Rydberg blockade on a 16-site patch of the triangular lattice, at detuning Δ = 2

16 atoms sit on a triangular grid of spacing 1 (dots are empty):
 .   1   2   .
   3   4   5
 6   7   8   9
  10  11  12
 .  13  14   .
  15  16   .
A radius of 1.3 blockades 33 pairs. No such pair may be doubly excited. In units of half the Rabi frequency, H = −Σ σˣᵢ − Δk on the allowed configurations, where k counts excited atoms and Δ = 2. Bound the lowest energy E₀.

Bounds, including those on Hψ/ψ, ⟨k⟩ and the cliques' levels, are rounded outwards (lower ones down, upper ones up). Widths come from the printed bounds.

Keeping the blockade only inside the cliques {1,2,4}, {3}, {5,8,9}, {6,7,10}, {11,12,14}, {13,15,16} enlarges the space, which can only lower the energy. Each clique is then a superatom whose drive grows as √size, with lowest level −(2 + √(4 + 4×3))/2 = −3 and −(2 + √(4 + 4×1))/2 > −2.415, so E₀ ≥ −5×3 − 2.415 = −17.415.

Off-diagonal elements are ≤ 0, so E₀ ≥ min Hψ/ψ for any ψ > 0 (Barta). The N(k) configurations with k excitations leave at most F(k) atoms free to be excited. Take ψ = 1.09ᵏ. Then Hψ/ψ (last column) is lowest for an excited set that leaves the most free:
k | N | such a set | its free atoms | F | −k/1.09 − 2k − 1.09F ≥
0 | 1 | {} | {1…16} | 16 | −17.44
1 | 16 | {15} | {1…12,14} | 13 | −17.09
2 | 87 | {14,15} | {1…10} | 10 | −16.74
3 | 196 | {9,14,15} | {1,2,3,4,6,7,10} | 7 | −16.39
4 | 177 | {2,3,10,15} | {8,9,12,14} | 4 | −16.03
5 | 49 | {2,3,10,14,15} | {8,9} | 2 | −16.77
6 | 2 | {2,3,8,10,14,15} | {} | 0 | −17.51
So this ψ gives E₀ ≥ −17.51. From above, ψ = 1.5ᵏ weights the rows by N×2.25ᵏ ≈ 1, 36, 440, 2233, 4536, 2826, 259. The unrounded weights give ⟨k⟩ ≥ 4.011, so E₀ ≤ −(2 + 2/1.5)⟨k⟩ ≤ −13.37.

Now let ψ be any function of k. Barta gives E₀ ≥ −16.61 if every ratio r(k) = ψ(k+1)/ψ(k) has F(k)r(k) ≤ 16.61 − 2k − k/r(k−1). Rounding each down:
  r(0) = 16.61/16 → 1.038
  r(1) = (16.61 − 2 − 1/1.038)/13 → 1.049
  r(2) = (16.61 − 4 − 2/1.049)/10 → 1.07
  r(3) = (16.61 − 6 − 3/1.07)/7 → 1.115
  r(4) = (16.61 − 8 − 4/1.115)/4 → 1.255
  r(5) = (16.61 − 10 − 5/1.255)/2 → 1.312
and finally 16.61 − 12 − 6/1.312 ≈ 0.037 ≥ 0. This is a tridiagonal eigenproblem with squared off-diagonals (k+1)F(k) = 16, 26, 30, 28, 20, 12. Rayleigh's upper bound replaces F(k) by its mean (k+1)N(k+1)/N(k), giving 16, 2²×87/16 ≈ 21.8, 3²×196/87 ≈ 20.3, 4²×177/196 ≈ 14.4, 5²×49/177 ≈ 6.92, 6²×2/49 ≈ 1.47.

Barta's and Rayleigh's bounds, each optimized separately, with parameters counted after symmetry and widths relative to the 2.8729 that driving provably gains below −12:
  ψ(k), from the two tridiagonal eigenvalues (6 parameters): [−16.6009, −13.5791], 105%
  a factor per excited atom (16 parameters): [−16.3520, −14.8658], 52%
  × a function of k (21 parameters): [−15.6043, −14.8675], 26%
  × a factor per free atom (36 parameters, 0.3 s): [−14.9744, −14.8722], 3.6%
  × pair factors at distance 2 in the blockade graph (67 parameters, 0.7 s): [−14.9164, −14.8725], 1.5%
  eigenvector (all 528 configurations): [−14.8730, −14.8729]

Elsewhere ψ(k) gives [−3.45, −3.20] at Δ = −4, [−9.28, −7.63] at Δ = 0 and [−120.60, −120.07] at Δ = 20. For large Δ the ends approach −6Δ − 12/Δ and −6Δ − 1.47/Δ.